An image state above a dielectric film in a pressing field

A film of thickness d = 50 and permittivity 2 lies on a metal, so v = (1/12)/z + (2/9)Σ (−1/3)ⁿ⁻¹/(z + 50n) over n ≥ 1. In atomic units H = −½ d²/dz² + V on the continuum z > 0, with a hard wall at 0 and V = −v + 0.0002z. Enclose E, the lowest level.

Bounds are rounded outwards (lower ones down, upper ones up), and coefficients so as to raise the parabola. Gaps and percentages come from the printed numbers.

Near 0, v ≈ (1/12)/z + 0.003836, and far out v ≈ 0.25/z − 6.25/z². Since V ≥ −0.25/z, the Coulomb level with no nodes, n = 1, gives E ≥ −0.25²/(2·1²) = −1/32. V is concave in z², so it lies below the parabola −0.00942 + 0.00001787z² that touches at z = 16. Its frequency is ω = √0.00003574, so E ≤ −0.00942 + 1.5ω ≤ −0.00045.

The positive function ψ = z (z + 99)^(23.76) exp(−0.324z) has
  Hψ/ψ = V − 0.052488 + 0.084/z + 7.93824/(z + 99) − 270.3888/(z + 99)².
Interval arithmetic shows that this exceeds −0.00354 everywhere, so by Barta's theorem E does too.
Some values, each from the unrounded v:
z | z·v | V | parabola | Hψ/ψ
0.4 | 0.0849 | −0.212 | −0.00942 | −0.00205
1 | 0.0871 | −0.0869 | −0.00940 | −0.00303
3 | 0.0941 | −0.0308 | −0.00926 | −0.00343
6 | 0.104 | −0.0161 | −0.00878 | −0.00350
10 | 0.115 | −0.00949 | −0.00763 | −0.00351
20 | 0.137 | −0.00284 | −0.00227 | −0.00351
30 | 0.153 | 9.05e-4 | 0.00666 | −0.00349
60 | 0.182 | 0.00896 | 0.0549 | −0.00290

Temple's E ≥ ⟨H⟩ − variance/(ρ − ⟨H⟩) needs a floor ρ under all but one level. Counting nodes in a staircase below V gives ρ = 0.00457. The trial φ = z (1 + (1/15)z)exp(−0.15z) has Hφ = z (23/7200 − 0.00075z)exp(−0.15z) + (V + (1/12)/z)φ, so ⟨H⟩ ≈ 0.00631 − 0.01237 + 0.00257 = −0.00349, the first term being kinetic, with variance 2.84e-7. Subtracting 2.84e-7/0.00806 gives E ≥ −0.00353.

Lehmann's and Ritz's bounds from z (1 + (α − 1/12)z)exp(−αz), with a geometric sequence of α chosen afresh in each row. The moments (uncertified) are Ritz's, and the variance is that of the mixture with the highest Temple bound. Gaps are relative to the last ⟨v⟩.
functions | first α | ratio | ⟨z⟩ | ⟨v⟩ | variance | lower | upper | gap/⟨v⟩ | seconds, given the α
1 | 0.15 | – | 12.9 | 0.0124 | 2.8e-7 | −0.003522 | −0.003486 | 0.0029 | 0.02
2 | 0.17 | 1.2 | 12.8 | 0.0123 | 4.0e-8 | −0.0035012 | −0.0034972 | 3.3e-4 | 0.02
3 | 0.12 | 1.3 | 12.8 | 0.0123 | 8.7e-8 | −0.00349881 | −0.00349799 | 6.7e-5 | 0.02
5 | 0.09 | 1.3 | 12.8 | 0.0123 | 6.3e-10 | −0.003498233 | −0.003498204 | 2.4e-6 | 0.03
8 | 0.1 | 1.2 | 12.8 | 0.0123 | 4.1e-12 | −0.00349821411 | −0.00349821372 | 3.2e-8 | 0.03

So −0.00349821411 ≤ E ≤ −0.00349821372. Half of the variance comes from z < 5.5 with one function, and from z < 38 with 8. Relative to ⟨v⟩, the earlier lower bounds fall short of the best upper one by 226% (Coulomb) and 0.34% (Barta).

Varying d:
d | parabola | lower | upper
17.5 | −0.00324 | −0.006945 | −0.006944
35 | −0.00129 | −0.004466 | −0.004465
50 | −0.00045 | −0.003499 | −0.003498
70 | 0.0002 | −0.002766 | −0.002765
140 | 0.00118 | −0.001717 | −0.001716